Bosons at fillings 1/2, 1 and 10 of the lowest Landau level, with V₀ = 1 and V₄ = 0.1

Spinless bosons on the infinite plane are confined to the lowest Landau level, with ν particles per flux quantum. A pair with relative angular momentum m costs Vₘ, with V₀ = 1 and V₄ = 0.1, and all others zero. We bound e, the least energy per particle, in this projected model.

Bounds are rounded outwards: lower ones down, and upper ones (the trial states' energies) up. Gaps and percentages come from the printed numbers.

The guiding centres Rⱼ have a structure factor s = ⟨|Σⱼ exp(ik·Rⱼ)|²⟩/N ≥ 0, averaged over angles and without the mean density's peak. Write x = k² and [f] = ∫s f exp(−x/2) dx. A particle has on average aₘ = 2ν − 2(−1)ᵐ + [Lₘ] ≥ 0 partners of relative angular momentum m, with Laguerre's Lₘ(x). The statistics make aₘ = 0 for odd m. With U = L₀ + 0.1L₄ = 11/10 − (2/5)x + (3/10)x² − (1/15)x³ + (1/240)x⁴, e = ½ΣVₘaₘ = 1.1ν − 1.1 + [U]/2. Since s ≥ 0, any W ≤ U has [W] ≤ [U]. A certificate is a W whose moment the constraints bound from below. Interval arithmetic proves each inequality for all x > 0.

ν = 1/2. No short certificate was found that gains much.

ν = 1.
W = −0.17L₁ + 0.02L₃ + 0.1L₄ = −0.05 − 0.29x + 0.66x²/2 − 0.42x³/6 + 0.1x⁴/24 ≤ U

x | 0.5 | 1 | 2 | 4 | 7.4 | 10 | 15
U | 0.967 | 0.938 | 1.033 | 1.100 | 0.047 | 2.100 | 48.54
W | −0.121 | −0.076 | 0.197 | 0.657 | 0.004 | 1.717 | 44.54

So [W] = 0.5 + 0.1ν + 0.1a₄, and e ≥ 0.3.

ν = 10. Use the same certificate.

So [W] = 0.5 + 0.1ν + 0.1a₄, and e ≥ 9.9 + 0.75 = 10.65.

From above, a condensate with one vortex in each cell of area 2π has e = νΣU(G²) exp(−G²/2), over all reciprocal vectors. The triangular lattice's first shells, of six each, have G² = 4π/√3 times 1, 3 and 4, where U = 0.07418, 382.2 and 1568. The table sums all shells, unrounded. Laughlin's 1/p state has aₘ = 0 for m < p, so its energy is at most the largest that the constraints then allow.

State | ν = 1/2 | ν = 1 | ν = 10
triangular vortex lattice | 0.580 | 1.16 | 11.60
square vortex lattice | 0.647 | 1.30 | 12.94
Laughlin fluid | 0.259 (1/2) | – | –
domains of Laughlin's 1/2 and a vortex lattice | – | 1.26 (lattice at ν = 5/4) | –

Optimized lower bounds follow, first from the pair constraints up to a given m, and last with one group of them left out.

Constraints | ν = 1/2 | ν = 1 | ν = 10 | Time
m ≤ 4 | 0 | 0.31 | 10.72 | 0.01 s
m ≤ 5 | 0 | 0.35 | 10.77 | 0.02 s
m ≤ 7 | 0 | 0.35 | 10.77 | 0.02 s
m ≤ 11 | 0 | 0.35 | 10.78 | 0.03 s
m ≤ 15 | 0 | 0.35 | 10.78 | 0.04 s
m ≤ 19 | 0 | 0.35 | 10.78 | 0.05 s
m ≤ 19 without the statistics' zeros | 0 | 0 | 9.89 | –
m ≤ 19 without aₘ ≥ 0 | −0.461 | 0.11 | 10.55 | –

With gaps relative to the best trial energy:
At ν = 1/2, 0 ≤ e ≤ 0.259 (100%); these constraints give only the trivial lower bound.
At ν = 1, 0.35 ≤ e ≤ 1.16 (70%).
At ν = 10, 10.78 ≤ e ≤ 11.60 (7.1%).

The first amplitudes at the relaxations' optima are uncertified, and 0 means under 0.0005. They're left out for ν = 1/2.

m | 0 | 2 | 4 | 6
ν = 1: aₘ with pair constraints | 0.72 | 7.38 | 0 | 4.36
in the best trial state | 2.32 | 6.13 | 0 | 8.57
ν = 10: aₘ with pair constraints | 21.58 | 62.65 | 0 | 80.25
in the best trial state | 23.19 | 61.31 | 0 | 85.71